Ground-state positivity for a multi-spin Ising model in a transverse field on an open chain of five sites

Each site has a spin ½ with Pauli matrices X, Y, Z, and a string is a product of these. Without a trial state, bound ⟨O⟩ from below in every ground state, for
  (a) H = 3Z₃Z₄Z₅ + 3Z₁Z₂Z₃ − 3Z₂Z₃Z₄ − 4X₁ − 5X₂ − 4X₃ − 5X₄ − 4X₅
    O = −Z₁Z₂Z₃
  (b) H = 4Z₃Z₄Z₅ + 4Z₁Z₂Z₃ + 4Z₂Z₃Z₄ − X₁ − X₂ − X₃ − X₄ − X₅
    O = −Z₁Z₂Z₃

Lower bounds are rounded down. Percentages come from the rounded numbers as printed.

(a) No operator A can lower a ground state's energy E₀, so ⟨A†[H, A]⟩ = ⟨A†(H − E₀)A⟩ ≥ 0. Write Re for the Hermitian part. Take
  A₁ = 4X₁ − iY₁Z₂Z₃
    [H, A₁] = 24iY₁Z₂Z₃ − 6X₁ − 8Z₁Z₂Z₃ + 10Y₁Y₂Z₃ + 8Y₁Z₂Y₃
    Re(A₁†[H, A₁]) = −48 − 102Z₁Z₂Z₃ + 8X₁ + 10X₂ + 8X₃
Let W = 7Re(A₁†[H, A₁]), and compare it with O term by term:
operator | coefficient in W | in 714·O
Z₁Z₂Z₃ | 7·(−102) = −714 | −714
X₁ | 7·8 = 56 | 0
X₂ | 7·10 = 70 | 0
X₃ | 7·8 = 56 | 0
1 | 7·(−48) = −336 | 0
So 714·O = W + 336 − 56X₁ − 70X₂ − 56X₃. As ⟨W⟩ ≥ 0 and no string's mean exceeds 1 in size, ⟨O⟩ ≥ (336 − 56 − 70 − 56)/714 = 11/51 ≥ 0.2156.

Numerically (uncertified) the mean is 0.238, of which the bound proves 91%.

(b) Squares have nonnegative means in any state. A commutator with H has mean 0 in any eigenstate. Take
  A₁ = 9Y₁ + 7iX₁Z₂Z₃ + 6iZ₁
    [H, A₁] = −72iX₁Z₂Z₃ − 68Y₁ − 18iZ₁ − 14X₁Y₂Z₃ − 14X₁Z₂Y₃
    Re(A₁†[H, A₁]) = −1224 − 1124Z₁Z₂Z₃ + 570X₁ + 98X₂ + 98X₃ − 84Y₁Y₂Z₃ − 84Y₁Z₂Y₃
  A₂ = 7Y₁ + 5iX₁Z₂Z₃ + 2iZ₁ − Y₁X₂ − Y₁X₃
    A₂†A₂ = 80 + 70Z₁Z₂Z₃ − 28X₁ − 14X₂ − 14X₃ + 4X₁X₂ + 4X₁X₃ + 2X₂X₃
  i[H, Y₁Z₂Z₃]/2 = 4X₁ + Z₁Z₂Z₃ − Y₁Y₂Z₃ − Y₁Z₂Y₃, whose mean is 0
Let W = Re(A₁†[H, A₁]) + 7A₂†A₂ − 93(i[H, Y₁Z₂Z₃]/2):
operator | in W | in 727·O
Z₁Z₂Z₃ | −1124 + 7·70 − 93 = −727 | −727
X₁ | 570 + 7·(−28) − 93·4 = 2 | 0
X₂ | 98 + 7·(−14) = 0 | 0
X₃ | 98 + 7·(−14) = 0 | 0
Y₁Y₂Z₃ | −84 − 93·(−1) = 9 | 0
Y₁Z₂Y₃ | −84 − 93·(−1) = 9 | 0
X₁X₂ | 7·4 = 28 | 0
X₁X₃ | 7·4 = 28 | 0
X₂X₃ | 7·2 = 14 | 0
1 | −1224 + 7·80 = −664 | 0
So 727·O = W + 664 − 2X₁ − 9Y₁Y₂Z₃ − 9Y₁Z₂Y₃ − 28X₁X₂ − 28X₁X₃ − 14X₂X₃. Thus ⟨O⟩ ≥ (664 − 2 − 9 − 9 − 28 − 28 − 14)/727 = 574/727 ≥ 0.7895.

Numerically the mean is 0.941, of which the bound proves 84%.